The order of the low levels of two electrons on six charges 2/3 (regular octahedron, R = 2.5 bohr)

Two electrons move in the continuum around fixed point charges: X(1) and X(2) are the poles of a regular octahedron with every edge R, and X(3), X(4), X(5) and X(6) go round its equator, where R = 2.5. In atomic units Ĥ = h₁ + h₂ + 1/r₁₂, with h = −∇²/2 − (2/3)/r_X(1) − (2/3)/r_X(2) − (2/3)/r_X(3) − (2/3)/r_X(4) − (2/3)/r_X(5) − (2/3)/r_X(6). Energies omit the Coulomb energy among the centres, 12·(4/9)/2.5 + 3·(4/9)/3.536 ≈ 2.510. The point group is Oh, with X(1) at (0, 1.77, 0) and the others placed by symmetry. Levels are numbered 1¹A₁g, 2¹A₁g, … in each sector. How much of their order can be proved?

Bounds are rounded outwards (lower ones down, upper ones up). Gaps come from the printed numbers.

The states of h below −0.37 are counted by the eigenvalues above 1 of its Birman–Schwinger kernel. Expanding that in 1710 Sturmians, with a bound on the rest, shows that eigenvalue number 30 is at most 0.94, so there are only 29: 3×a₁g + 4×t₁u + 2×eg + 2×t₂g + t₂u + a₂u. Gaussian orbitals |i⟩ approximate those, and a₁g + eg + t₂g more allow for correlation. Bounds on their residuals prove h ≥ Σ eᵢ|i⟩⟨i| − 0.37(1 − P), where P projects on all 35. These are the main ones used below, with their radius about the centre of charge and their e:

orbital | √⟨r²⟩ | e
1a₁g | 1.79 | −1.7392
1t₁u | 2.33 | −1.2793
1eg | 2.87 | −0.9139
2a₁g | 3.61 | −0.8572
1t₂g | 3.4 | −0.7695

Without repulsion a configuration has its bare energy, the sum of its e. A state with an electron outside P is only known to lie above −1.7392 − 0.37 = −2.1092, a ceiling on every bound from these orbitals. Bazley's projection restores part of the repulsion: by Cauchy–Schwarz, 1/r₁₂ is at least the operator that is (Q r₁₂ Q)⁻¹ on a set Q of configurations and 0 elsewhere, so that replacement lowers every level. Here Q holds all 1225 products, and the true Ĥ in the same space gives upper bounds (46 s). Each gap is relative to the level's distance below the one-electron ion at −1.739.

level | leading configuration (uncertified) | its bare energy | lower | upper | gap
1¹A₁g | (1a₁g)² 94% | −1.7392 − 1.7392 = −3.4784 | −3.010 | −2.994 | 1.3%
1³T₁u | 1a₁g 1t₁u 98% | −1.7392 − 1.2793 = −3.0185 | −2.678 | −2.670 | 0.86%
1¹T₁u | 1a₁g 1t₁u 91% | −1.7392 − 1.2793 = −3.0185 | −2.560 | −2.533 | 3.4%
1¹Eg | 1a₁g 1eg 70% | −1.7392 − 0.9139 = −2.6531 | −2.349 | −2.341 | 1.3%
1³Eg | 1a₁g 1eg 95% | −1.7392 − 0.9139 = −2.6531 | −2.327 | −2.313 | 2.4%
1³A₁g | 1a₁g 2a₁g 94% | −1.7392 − 0.8572 = −2.5964 | −2.320 | −2.314 | 1.0%
2¹A₁g | 1a₁g 2a₁g 83% | −1.7392 − 0.8572 = −2.5964 | −2.282 | −2.265 | 3.2%
1¹T₂g | 1a₁g 1t₂g 51% | −1.7392 − 0.7695 = −2.5087 | −2.265 | −2.260 | 0.96%
1³T₂g | 1a₁g 1t₂g 93% | −1.7392 − 0.7695 = −2.5087 | −2.222 | −2.214 | 1.7%
1³T₁g | (1t₁u)² 97% | −1.2793 − 1.2793 = −2.5586 | −2.220 | −2.210 | 2.1%

The same calculation puts every other level at −2.162 or above, so exactly 2·1 + 1·2 + 3·3 + 1·6 + 3·9 = 46 states lie lower, counting each level's spin and spatial degeneracy. The proved order is 1¹A₁g < 1³T₁u < 1¹T₁u < 1¹Eg < {1³Eg, 1³A₁g} < {2¹A₁g, 1¹T₂g} < {1³T₂g, 1³T₁g}, with overlapping enclosures in braces. Repulsion puts 1¹T₂g below 1³T₁g, although 1a₁g 1t₂g starts 0.0499 above (1t₁u)².

Separate Temple–Lehmann bounds with correlated Gaussians narrow 1¹A₁g to [−2.9974242, −2.9973914], 1³T₁u to [−2.6717915, −2.6717415], 1¹T₁u to [−2.540560, −2.540409] and 2¹A₁g to [−2.2719, −2.2700]. That sharpens the order to 1¹A₁g < 1³T₁u < 1¹T₁u < 1¹Eg < {1³Eg, 1³A₁g} < 2¹A₁g < 1¹T₂g < {1³T₂g, 1³T₁g}.

Where one configuration makes up at least half of both a triplet and a singlet of the same symmetry, the best of these enclosures test Hund's rule. The means are those of the pure configuration in each spin:

configuration | levels | ⟨r₁₂⟩ | ⟨1/r₁₂⟩ | singlet − triplet | lower level
1a₁g 1t₁u | 1³T₁u, 1¹T₁u | 3.12, 2.34 | 0.364, 0.552 | [0.1311815, 0.1313825] | triplet
1a₁g 1eg | 1³Eg, 1¹Eg | 3.19, 3.11 | 0.359, 0.423 | [−0.036, −0.014] | singlet
1a₁g 2a₁g | 1³A₁g, 2¹A₁g | 3.80, 3.66 | 0.304, 0.387 | [0.0421, 0.0500] | triplet
1a₁g 1t₂g | 1³T₂g, 1¹T₂g | 3.63, 3.58 | 0.319, 0.352 | [−0.051, −0.038] | singlet